The equation of state of the spinless t–V model on the two-leg ladder

Spinless fermions move on an infinite one-dimensional lattice with sites A and B in each cell. Each cell's bonds, with the far end's cell offset in brackets, are of two types:
  α (legs): A–A(1), B–B(1)
  β (rungs): A–B
Each site has three bonds.

  H = Σ_bonds [−t T_ij + V n_i n_j],

with T_ij = c†_i c_j + h.c. and n_i = c†_i c_i. Here t = 1 and V = 2. Let e(n) be the ground-state energy per site at n fermions per site. What do bounds on it prove about the chemical potential, the charge gap at n = 1/2 and phase separation?

Bounds are rounded outwards (lower ones down, upper ones up), and the lines' intercepts down; a tiny safety margin can shift even round values. Percentages come from the printed numbers.

Lower bounds come from Anderson's argument. In a symmetry-averaged state equivalent terms have equal means, so one cell of H − μ Σ n_i has the same mean as any cluster operator h with the same total coefficient for each type of term. That mean is at least the lowest level of h over all particle numbers. All sites are equivalent. The coefficients are optimized on the sites A0 B0 A1 B1 A2 B2, and then on A0 B0 A1 B1 A2 B2 A3 B3 A4 B4 A5 B5 A6, in 3 s a point. Sites are named by position, so B1 is site B of cell 1. Upper bounds are from matrix-product states of bond dimension up to 56. The gap between the two is given relative to the energy that the upper bound gains over uncorrelated sites, filled at random.

At n = 1/2, with sites numbered from 1 as listed, the coefficients on six sites, at μ = 2.44, round to
  h = −2(T_13 + T_24 + T_35 + T_46)/4 − 0.37(T_12 + T_56)/2 − 0.63 T_34 + 4(n_1 n_3 + n_2 n_4 + n_3 n_5 + n_4 n_6)/4 − 0.47(n_1 n_2 + n_5 n_6)/2 + 2.47 n_3 n_4 − 0.79(n_1 + n_2 + n_5 + n_6)/4 − 4.09(n_3 + n_4)/2.
With 0, 1, 2, … fermions the lowest levels are about 0.00, −2.88, −3.296, −3.301, −2.93, −2.13, 1.12. The proved minimum gives e ≥ [−3.3009 + 2.44]/2 ≥ −0.4305.

The table's other lower bounds, including all those on 13 sites, come from separate certificates that are not shown. Unless stated otherwise, what follows uses the better lower bound in each row. Each certificate holds at every density, as a line of slope μ below e(n).
n | lower bound, 6 sites | lower bound, 13 sites | upper bound | uncorrelated sites | gap | the better bound's line
1/6 | −0.5001 | −0.4421 | −0.4295 | 0.0833 | 2.5% | −0.1645 − 1.666n
1/4 | −0.5592 | −0.5276 | −0.5110 | 0.1875 | 2.4% | −0.4784 − 0.197n
1/3 | −0.5832 | −0.5274 | −0.5040 | 0.3333 | 2.8% | −0.6334 + 0.318n
1/2 | −0.4305 | −0.3176 | −0.3081 | 0.7500 | 0.90% | −1.8166 + 2.998n
2/3 | 0.4168 | 0.4726 | 0.4960 | 1.3333 | 2.8% | −3.3161 + 5.683n
3/4 | 0.9408 | 0.9724 | 0.9890 | 1.6875 | 2.4% | −3.6746 + 6.196n
5/6 | 1.4999 | 1.5579 | 1.5705 | 2.0833 | 2.5% | −4.8313 + 7.667n
Exactly, e(0) = 0 and e(1) = 3.

Since e is convex, its slopes on either side of n lie between those of any chords to a lower and a higher density. The best chords give:
  n = 1/6: μ ≥ (−0.4421 − 0)/(1/6) ≥ −2.66 and μ ≤ (−0.5110 + 0.4421)/(1/12) ≤ −0.82
  n = 1/4: μ ≥ (−0.5276 + 0.4295)/(1/12) ≥ −1.18 and μ ≤ (−0.5040 + 0.5276)/(1/12) ≤ 0.29
  n = 1/3: μ ≥ (−0.5274 + 0.5110)/(1/12) ≥ −0.20 and μ ≤ (−0.3081 + 0.5274)/(1/6) ≤ 1.32
  n = 1/2: μ ≥ (−0.3176 + 0.5040)/(1/6) ≥ 1.11 and μ ≤ (0.4960 + 0.3176)/(1/6) ≤ 4.89
  n = 2/3: μ ≥ (0.4726 + 0.3081)/(1/6) ≥ 4.68 and μ ≤ (0.9890 − 0.4726)/(1/12) ≤ 6.20
  n = 3/4: μ ≥ (0.9724 − 0.4960)/(1/12) ≥ 5.71 and μ ≤ (1.5705 − 0.9724)/(1/12) ≤ 7.18
  n = 5/6: μ ≥ (1.5579 − 0.9890)/(1/12) ≥ 6.82 and μ ≤ (3 − 1.5579)/(1/6) ≤ 8.66
The charge gap at n = 1/2, the jump of the slope, is at most 4.89 − 1.11 = 3.78. Chords cannot show that it is positive.

If two densities coexist, e is linear between them. That rules out these pairs, and any that enclose them:
  0 and 1/4: mixed with weights 1/3 and 2/3, they have energy at least −0.3518, but e(1/6) ≤ −0.4295;
  1/6 and 1/3: mixed with weights 1/2 and 1/2, they have energy at least −0.4848, but e(1/4) ≤ −0.5110;
  1/4 and 1/2: mixed with weights 2/3 and 1/3, they have energy at least −0.4576, but e(1/3) ≤ −0.5040;
  1/3 and 2/3: mixed with weights 1/2 and 1/2, they have energy at least −0.0274, but e(1/2) ≤ −0.3081;
  1/2 and 3/4: mixed with weights 1/3 and 2/3, they have energy at least 0.5424, but e(2/3) ≤ 0.4960;
  2/3 and 5/6: mixed with weights 1/2 and 1/2, they have energy at least 1.0152, but e(3/4) ≤ 0.9890;
  3/4 and 1: mixed with weights 2/3 and 1/3, they have energy at least 1.6482, but e(5/6) ≤ 1.5705.

At a given μ the density minimizes e − μn. A line a + sn and a trial value Φ of e − μn then require a + (s − μ)n ≤ Φ.
  At μ = 0 the state with n = 1/4 reaches −0.5110, so n ≥ (−0.5110 + 0.1645)/(−1.666) ≥ 0.20 and n ≤ (−0.5110 + 0.6334)/0.318 ≤ 0.39.
  At μ = 2 the state with n = 1/2 reaches −1.3081, so n ≥ (−1.3081 + 0.6334)/(0.318 − 2) ≥ 0.40 and n ≤ (−1.3081 + 1.8166)/(2.998 − 2) ≤ 0.51.
  At μ = 4 the state with n = 1/2 reaches −2.3081, so n ≥ (−2.3081 + 1.8166)/(2.998 − 4) ≥ 0.49 and n ≤ (−2.3081 + 3.3161)/(5.683 − 4) ≤ 0.60.
  At μ = 6 the state with n = 3/4 reaches −3.5110, so n ≥ (−3.5110 + 3.3161)/(5.683 − 6) ≥ 0.61 and n ≤ (−3.5110 + 4.8313)/(7.667 − 6) ≤ 0.80.